Ground-state bootstrap of an anharmonic well in a magnetic field

A spinless particle of unit mass and charge moves in ℝ³, with ħ = 1, in a uniform field B = 0.5 along z. H = ½(p − A)² + V, with A = ½B(−y, x, 0) and
  V = 0.5(x² − 1)² + 3(y − x²/4)² + 0.25z² + 2x²z².
Bound the ground energy E₀ on both sides.

Bounds, including those on trial energies, are rounded outwards (lower ones down, upper ones up). Widths, growth factors and percentages come from the printed numbers, and keep two significant digits.

Expanded,
  H = 0.5p_x² + 0.5p_y² + 0.5p_z² − 0.25xp_y + 0.25yp_x + 0.6875x⁴ + 2x²z² − 1.5x²y − 0.96875x² + 3.03125y² + 0.25z² + 0.5.
Means are averaged over the symmetries z → −z; x → −x with complex conjugation. The equations of motion are
  i[H, x] = p_x + 0.25y
  i[H, y] = p_y − 0.25x
  i[H, z] = p_z
  i[H, p_x] = 0.25p_y − 2.75x³ − 4xz² + 3xy + 1.9375x
  i[H, p_y] = −0.25p_x + 1.5x² − 6.0625y
  i[H, p_z] = −4x²z − 0.5z
and stationarity gives
  O = x: ⟨p_x⟩ + 0.25⟨y⟩ = 0
  O = p_y: (−4⟨p_x⟩ + 24⟨x²⟩ − 97⟨y⟩)/16 = 0
  O = xy: ⟨xp_y⟩ + ⟨yp_x⟩ − 0.25⟨x²⟩ + 0.25⟨y²⟩ = 0
  O = xp_x: (16⟨p_x²⟩ + 4⟨xp_y⟩ + 4⟨yp_x⟩ − 44⟨x⁴⟩ − 64⟨x²z²⟩ + 48⟨x²y⟩ + 31⟨x²⟩)/16 = 0
  O = yp_y: (16⟨p_y²⟩ − 4⟨xp_y⟩ − 4⟨yp_x⟩ + 24⟨x²y⟩ − 97⟨y²⟩)/16 = 0
No operator lowers the ground energy, so ⟨O†[H, O]⟩ ≥ 0:
  O = x − iy: −⟨xp_y⟩ + ⟨yp_x⟩ + 0.25⟨x²⟩ + 0.25⟨y²⟩ + 1 ≥ 0
  O = p_x + ip_y: (−4⟨p_x²⟩ − 4⟨p_y²⟩ + 44⟨x³p_y⟩ + 64⟨xz²p_y⟩ + 24⟨x²p_x⟩ − 48⟨xyp_y⟩ − 31⟨xp_y⟩ − 97⟨yp_x⟩ + 66⟨x²⟩ + 32⟨z²⟩ − 24⟨y⟩ + 33)/16 ≥ 0
  O = p_x − ip_y: (4⟨p_x²⟩ + 4⟨p_y²⟩ − 44⟨x³p_y⟩ − 64⟨xz²p_y⟩ − 24⟨x²p_x⟩ + 48⟨xyp_y⟩ + 31⟨xp_y⟩ + 97⟨yp_x⟩ + 66⟨x²⟩ + 32⟨z²⟩ − 24⟨y⟩ + 33)/16 ≥ 0
  O = p_x − ix: (−32⟨p_x²⟩ + 8⟨xp_y⟩ − 8⟨yp_x⟩ − 88⟨x⁴⟩ − 128⟨x²z²⟩ + 96⟨x²y⟩ + 194⟨x²⟩ + 64⟨z²⟩ − 48⟨y⟩ − 15)/32 ≥ 0
  O = p_z − iz: −⟨p_z²⟩ − 4⟨x²z²⟩ + 2⟨x²⟩ − 0.5⟨z²⟩ + 0.75 ≥ 0
Products of x and p are Weyl-ordered.

The lowest Landau level and V ≥ 0 give E₀ ≥ 0.25. With mixed moments, H equals 1.6 + 2x²z² + Σ v†Gv, where the positive pivots of G's Gaussian elimination show that it is a sum of squares:
  v = (ip_y, p_x, y, x², ix, 1), G = [0.5, 0.08, 1.2, −0.3, −0.125, 0; 0.08, 0.5, 0.125, 0, −0.24, 0; 1.2, 0.125, 3.03125, −0.75, −0.27, 0; −0.3, 0, −0.75, 0.6875, 0.05, −0.55; −0.125, −0.24, −0.27, 0.05, 0.13125, 0; 0, 0, 0, −0.55, 0, 0.69], pivots ≈ 0.50, 0.49, 0.14, 0.50, 6.3×10⁻⁴, 0.062
    v†Gv = 0.5p_x² + 0.5p_y² − 0.25xp_y + 0.25yp_x + 0.6875x⁴ − 1.5x²y − 0.96875x² + 3.03125y² − 0.75
  v = (ip_z, z), G = [0.5, 0.35; 0.35, 0.25], pivots ≈ 0.50, 0.0050
    v†Gv = 0.5p_z² + 0.25z² − 0.35
So E₀ ≥ 1.6.

By themselves, squares O†O with O above weight 2 add nothing, since their leading terms can't cancel. They count in the rows that impose both ⟨O†O⟩ ≥ 0 and ⟨O†[H, O]⟩ ≥ 0. The weights are 1 for x and z and 2 for y and each momentum. The table has the least and greatest ⟨H⟩ that the constraints allow, for all O up to a weight, from exactly checked semidefinite duals. The width between them is relative to E₀ − min V ≈ 2.59.

constraints | free moments | lower | upper | width | seconds
squares only | 18 | 1.71 | none | — | 0.08
both, weight 2 | 10 | 1.71 | 3.98 | 0.88 | 0.1
both, weight 3 | 30 | 2.581 | 2.76 | 0.069 | 0.3
both, weight 4 | 65 | 2.593270 | 2.5946 | 5.1×10⁻⁴ | 2
both, weight 5 | 139 | 2.59335544 | 2.5933593 | 1.5×10⁻⁶ | 16

A trial state with 24 oscillator states a mode gives E₀ ≤ 2.59335629. With constraints left out at weight 4, each bound's distance from the opposite end of the best interval, [2.59335544, 2.59335629], grows by the factor in brackets:

restriction | lower | upper
momenta appear in no product | 2.567 (×310) | 3.55 (×770)
no product of two momenta | 2.5923 (×12) | 2.5982 (×3.9)
no O above weight 2 mixes variables | 2.42 (×2000) | 3.56 (×780)
⟨O†[H, O]⟩ ≥ 0 only to weight 3, stationarity kept | 2.5845 (×100) | 2.75 (×130)
⟨O†O⟩ only to weight 3 | 2.5892 (×48) | 2.620 (×21)

With ⟨H⟩ at most the trial state's energy, the constraints bound other means, beside uncertified values.

mean of | certified at weight 4 | an optimum with squares only
L = xp_y − yp_x | [0.02354, 0.02368] | 0.17
x² + y² | [0.62962, 0.63021] | 1.38
y | [0.10271, 0.10285] | 0.28
x² − y² | [0.19205, 0.19259] | 0.82
(x² + y²)² | [0.7938, 0.7950] | not fixed

The trial states (x + iy)ᵐ exp(−(x² + y²)/4v − z²/1.44) have energies
  m = 0: 0.25/v + 1687/1800 + 2.7825v + 2.0625v² ≤ 2.762 at v = 0.26
  m = 1: 0.5/v + 1237/1800 + 5.565v + 6.1875v² ≤ 4.463 at v = 0.24
At B = 0, weight 4 and a trial state put the ground energy in [2.576475, 2.576555], so the diamagnetic shift is in [0.0168004, 0.0168813]. Keeping the zero-field state adds B²⟨x² + y²⟩/8 ≈ 0.01983, which is 17% above the shift's upper bound. In other fields, at weight 4:

B | E₀ | ⟨xp_y − yp_x⟩
0.25 | [2.5806, 2.5822] | [0.0117, 0.0120]
0.75 | [2.6140, 2.6154] | [0.0351, 0.0357]
1 | [2.6428, 2.6443] | [0.0467, 0.0475]